Squares of differential operators for a quartic dispersion

(a) On the line, with p = −i d/dx, let H = p⁴ + 3px²p + 3x⁴ + x². Enclose E₀, the infimum of ⟨H⟩.
(b) As in (a), with H = p⁴ + 3px²p + 3x⁴ + 4x².
(c) As in (a), with H = p⁴ + 3px²p + 3x⁴ + 6x².

Bounds are rounded outwards (lower ones down, upper ones up). Gaps and percentages come from the rounded numbers as printed.

(a) H is real, so take ψ real. Products are reduced by parts: ∫fψψ′ = −½∫f′ψ², ∫fψ′ψ″ = −½∫f′ψ′² and ∫fψψ″ = ∫(½f″ψ² − fψ′²).

The squares
  ‖ψ″ − (3/2)x²ψ + (5/4)ψ‖² = ⟨p⁴ + 3px²p − (5/2)p² + (9/4)x⁴ − (15/4)x² − 23/16⟩
  (3/4)‖x²ψ − (1/6)ψ‖² = ⟨(3/4)x⁴ − (1/4)x² + 1/48⟩
  (5/2)‖ψ′ + (7/5)xψ‖² = ⟨(5/2)p² + (49/10)x² − 7/2⟩
  (1/10)‖xψ‖² = ⟨(1/10)x²⟩
add up to ⟨H − 59/12⟩, so E₀ ≥ 59/12 > 4.9166.

Mixing xψ′ into the squares does better:
  ‖ψ″ + (173/100)x²ψ + (127/50)xψ′ + (33/25)ψ‖² = ⟨p⁴ + (7479/2500)px²p − (259/50)p² + (29929/10000)x⁴ − (43077/5000)x² + 1156/625⟩
  (71/10000)‖x²ψ + (58/71)xψ′ − (36/71)ψ‖² = ⟨(841/177500)px²p + (71/10000)x⁴ − (123/5000)x² + 423/88750⟩
  (13/3550)‖xψ′ + (1/26)ψ‖² = ⟨(13/3550)px²p − 1/7384⟩
  (259/50)‖ψ′ + (353/259)xψ‖² = ⟨(259/50)p² + (124609/12950)x² − 353/50⟩
  (229/12950)‖xψ‖² = ⟨(229/12950)x²⟩
These add up to ⟨H − 2707/520⟩, so E₀ ≥ 2707/520 > 5.2057.

The state e^(−2x²/3) has ⟨p⁴⟩ = 4/3, ⟨px²p⟩ = 3/4, ⟨x⁴⟩ = 27/64 and ⟨x²⟩ = 3/8, so E₀ ≤ 4/3 + 9/4 + 81/64 + 3/8 = 1003/192 < 5.2240.

So 5.2057 ≤ E₀ ≤ 5.2240, a gap of 0.49% of the height above the least value of H's Weyl symbol (3.72). Numerically (uncertified) E₀ ≈ 5.21885. On the same scale the lower bounds 4.9166 and 5.2057 miss it by 8.1% and 0.35%, and the upper by 0.14%.

(b) The squares
  ‖ψ″ − (3/2)x²ψ + (7/5)ψ‖² = ⟨p⁴ + 3px²p − (14/5)p² + (9/4)x⁴ − (21/5)x² − 26/25⟩
  (3/4)‖x²ψ − (2/15)ψ‖² = ⟨(3/4)x⁴ − (1/5)x² + 1/75⟩
  (14/5)‖ψ′ + (12/7)xψ‖² = ⟨(14/5)p² + (288/35)x² − 24/5⟩
  (6/35)‖xψ‖² = ⟨(6/35)x²⟩
add up to ⟨H − 437/75⟩, so E₀ ≥ 437/75 > 5.8266.

Mixing xψ′ into the squares does better:
  ‖ψ″ + (173/100)x²ψ + (127/50)xψ′ + (29/20)ψ‖² = ⟨p⁴ + (7479/2500)px²p − (136/25)p² + (29929/10000)x⁴ − (10207/1250)x² + 3759/2000⟩
  (71/10000)‖x²ψ + (58/71)xψ′ − (85/71)ψ‖² = ⟨(841/177500)px²p + (71/10000)x⁴ − (43/1250)x² + 2431/142000⟩
  (13/3550)‖xψ′ + (14/13)ψ‖² = ⟨(13/3550)px²p + 7/23075⟩
  (136/25)‖ψ′ + (407/272)xψ‖² = ⟨(136/25)p² + (165649/13600)x² − 407/50⟩
  (271/13600)‖xψ‖² = ⟨(271/13600)x²⟩
These add up to ⟨H − 2029/325⟩, so E₀ ≥ 2029/325 > 6.2430.

The state e^(−3x²/4) has ⟨p⁴⟩ = 27/16, ⟨px²p⟩ = 3/4, ⟨x⁴⟩ = 1/3 and ⟨x²⟩ = 1/3, so E₀ ≤ 27/16 + 9/4 + 1 + 4/3 = 301/48 < 6.2709.

So 6.2430 ≤ E₀ ≤ 6.2709, a gap of 0.58% of the height above the least value of H's Weyl symbol (4.77). Numerically (uncertified) E₀ ≈ 6.26734. On the same scale the lower bounds 5.8266 and 6.2430 miss it by 9.2% and 0.51%, and the upper by 0.075%.

(c) The squares
  ‖ψ″ − (3/2)x²ψ + (4/3)ψ‖² = ⟨p⁴ + 3px²p − (8/3)p² + (9/4)x⁴ − 4x² − 11/9⟩
  (3/4)‖x²ψ − (4/9)ψ‖² = ⟨(3/4)x⁴ − (2/3)x² + 4/27⟩
  (8/3)‖ψ′ + 2xψ‖² = ⟨(8/3)p² + (32/3)x² − 16/3⟩
add up to ⟨H − 173/27⟩, so E₀ ≥ 173/27 > 6.407.

Mixing xψ′ into the squares does better:
  ‖ψ″ + (173/100)x²ψ + (127/50)xψ′ + (38/25)ψ‖² = ⟨p⁴ + (7479/2500)px²p − (279/50)p² + (29929/10000)x⁴ − (39617/5000)x² + 2387/1250⟩
  (71/10000)‖x²ψ + (58/71)xψ′ − (96/71)ψ‖² = ⟨(841/177500)px²p + (71/10000)x⁴ − (183/5000)x² + 924/44375⟩
  (13/3550)‖xψ′ + (25/13)ψ‖² = ⟨(13/3550)px²p + 6/923⟩
  (279/50)‖ψ′ + (49/31)xψ‖² = ⟨(279/50)p² + (21609/1550)x² − 441/50⟩
  (29/1550)‖xψ‖² = ⟨(29/1550)x²⟩
These add up to ⟨H − 2237/325⟩, so E₀ ≥ 2237/325 > 6.883.

The state e^(−3x²/4) has ⟨p⁴⟩ = 27/16, ⟨px²p⟩ = 3/4, ⟨x⁴⟩ = 1/3 and ⟨x²⟩ = 1/3, so E₀ ≤ 27/16 + 9/4 + 1 + 2 = 111/16 < 6.938.

So 6.883 ≤ E₀ ≤ 6.938, a gap of 1.0% of the height above the least value of H's Weyl symbol (5.42). Numerically (uncertified) E₀ ≈ 6.9176. On the same scale the lower bounds 6.407 and 6.883 miss it by 9.4% and 0.64%, and the upper by 0.38%.